The head of the 1 ← 0 band of ⁹Be¹²³Sb

For the ⁴Σ⁻ state of ⁹Be¹²³Sb, with electron spin ignored, let ρ = r/(2.405 Å) > 0 be the scaled bond length and z = 1 − 1/ρ. At rotational quantum number J, in cm⁻¹,

H_J = 0.3471(−d²/dρ² + J(J + 1)/ρ²) + V, V = 140600z² − 165000z³ − 273000z⁴ − 487000z⁵ + 3600000z⁶.

The constant B = 0.3471 belongs to the reduced mass 8.3965 u. V was fitted to B3LYP/def2-TZVPP energies from 2.08 to 3.00 Å (rms error 3 cm⁻¹ about its unrounded minimum) and made to keep a single well outside that range; the rounded numbers define H_J.

Its eigenvalues are E(v, J), v = 0, 1, …. The R branch has lines R(J) = E(1, J + 1) − E(0, J). Find a J at which they stop rising and turn back, and prove it. All claims are about this model, not about experiment.

Bounds, including derived ones, are rounded outwards (lower ones down, upper ones up). Widths come from the rounded bounds, not all of which are printed.

An uncertified grid solution has rotational constants B₀ = 0.345297 and B₁ = 0.341616. With m = J + 1 the lines are then near 433.44 + 0.686913m − 0.003681m², highest at J ≈ 92.3. The centrifugal term −4Dm³, with D = 0.3471²/140600 = 8.57×10⁻⁷, moves this to 82.6, and the grid's own lines peak at J = 78. A proof needs opposite signs for

R(78) − R(77) = E(1, 79) − E(1, 78) − E(0, 78) + E(0, 77),
R(79) − R(78) = E(1, 80) − E(1, 79) − E(0, 79) + E(0, 78).

Upper bounds alone decide neither. Sharp lower bounds up to v = 1 need a rough one on v = 2. Sturm's theorem gives V ≥ 77000(z + 0.009)² − 15 on z < 1. This Kratzer potential has the exact levels 77000·1.009²·(1 − g/n²) − 15, with g = 77000/0.3471 = 221838.087 and n = v + ½ + √(g + (J + ½)²). Hence E(2, 77) ≥ 2844.7 (n = 479.830427), E(2, 78) ≥ 2896.1 (n = 479.993808), E(2, 79) ≥ 2948.1 (n = 480.159227) and E(2, 80) ≥ 3000.7 (n = 480.326681).

At J = 79, the 2 functions ρ^(613.7 + k) exp(−600ρ), k = 0, 1, have Ritz values θ = 2367.40, 2777.12, rounded up. The residuals (H − θᵢ)φᵢ of the Ritz vectors have the Gram matrix

G ≈ [104.3, −29.72; −29.72, 400.8].

The distances to 2948.1 are d = 580.7, 171.0. Lehmann's lower bounds are the eigenvalues of the matrix form of Temple's formula,

θᵢδᵢⱼ − Gᵢⱼ/√(dᵢdⱼ) ≈ [2367.22, 0.09; 0.09, 2774.77],

namely E(0, 79) ≥ 2367.21 and E(1, 79) ≥ 2774.77.

The table's first two rows take their upper bounds from ρ^613.7 to ρ^614.7, times exp(−600ρ), and each later row adds one power at either end. Widths of enclosures are relative to 2B = 0.6942, the spacing of lines near the band's origin. Bounds that are not printed are kept to 7 decimals. Lehmann's times leave out optimizing the Kratzer potential and the exponents.

lower bounds | width of E(0, 79) | width of E(1, 79) | R(78) − R(77) | R(79) − R(78) | time
Kratzer | 7420% | 20800% | [−196, 196] | [−196, 196] | 200 ms
Lehmann, 2 functions | 27% | 339% | [−2.6, 2.7] | [−2.6, 2.6] | 20 ms
Lehmann, 4 functions | 0.11% | 330% | [−2.3, 2.4] | [−2.3, 2.3] | 20 ms
Lehmann, 6 functions | 0.024% | 0.66% | [0.0028, 0.0121] | [−0.0082, 0.0018] | 20 ms
Lehmann, 8 functions | 4.3×10⁻⁵% | 0.075% | [0.00700, 0.00798] | [−0.0037, −0.0025] | 30 ms
Lehmann, 10 functions | 2.9×10⁻⁵% | 0.0012% | [0.007513, 0.007530] | [−0.003086, −0.003067] | 40 ms

Both signs are first decided with 8 functions. The last row gives

J | E(0, J) | E(1, J + 1) | R(J)
77 | [2262.2601272, 2262.2601274] | [2724.5619833, 2724.5619908] | [462.3018559, 462.3018636]
78 | [2314.4746478, 2314.4746479] | [2776.7840249, 2776.7840334] | [462.3093770, 462.3093856]
79 | [2367.3150568, 2367.3150570] | [2829.6213568, 2829.6213666] | [462.3062998, 462.3063098]

So the R branch of ⁹Be¹²³Sb turns back at J = 78, about 28.9 cm⁻¹ above the band's origin. The rigid estimate 92.3 is 14 lines too late, and the corrected one, 82.6, is 5 lines too late.

Gaps and ratios use the printed bounds unless stated. Intermediate decimals and uncertified values are each rounded from full precision, but the formula for the lines and both estimates of J use the printed constants.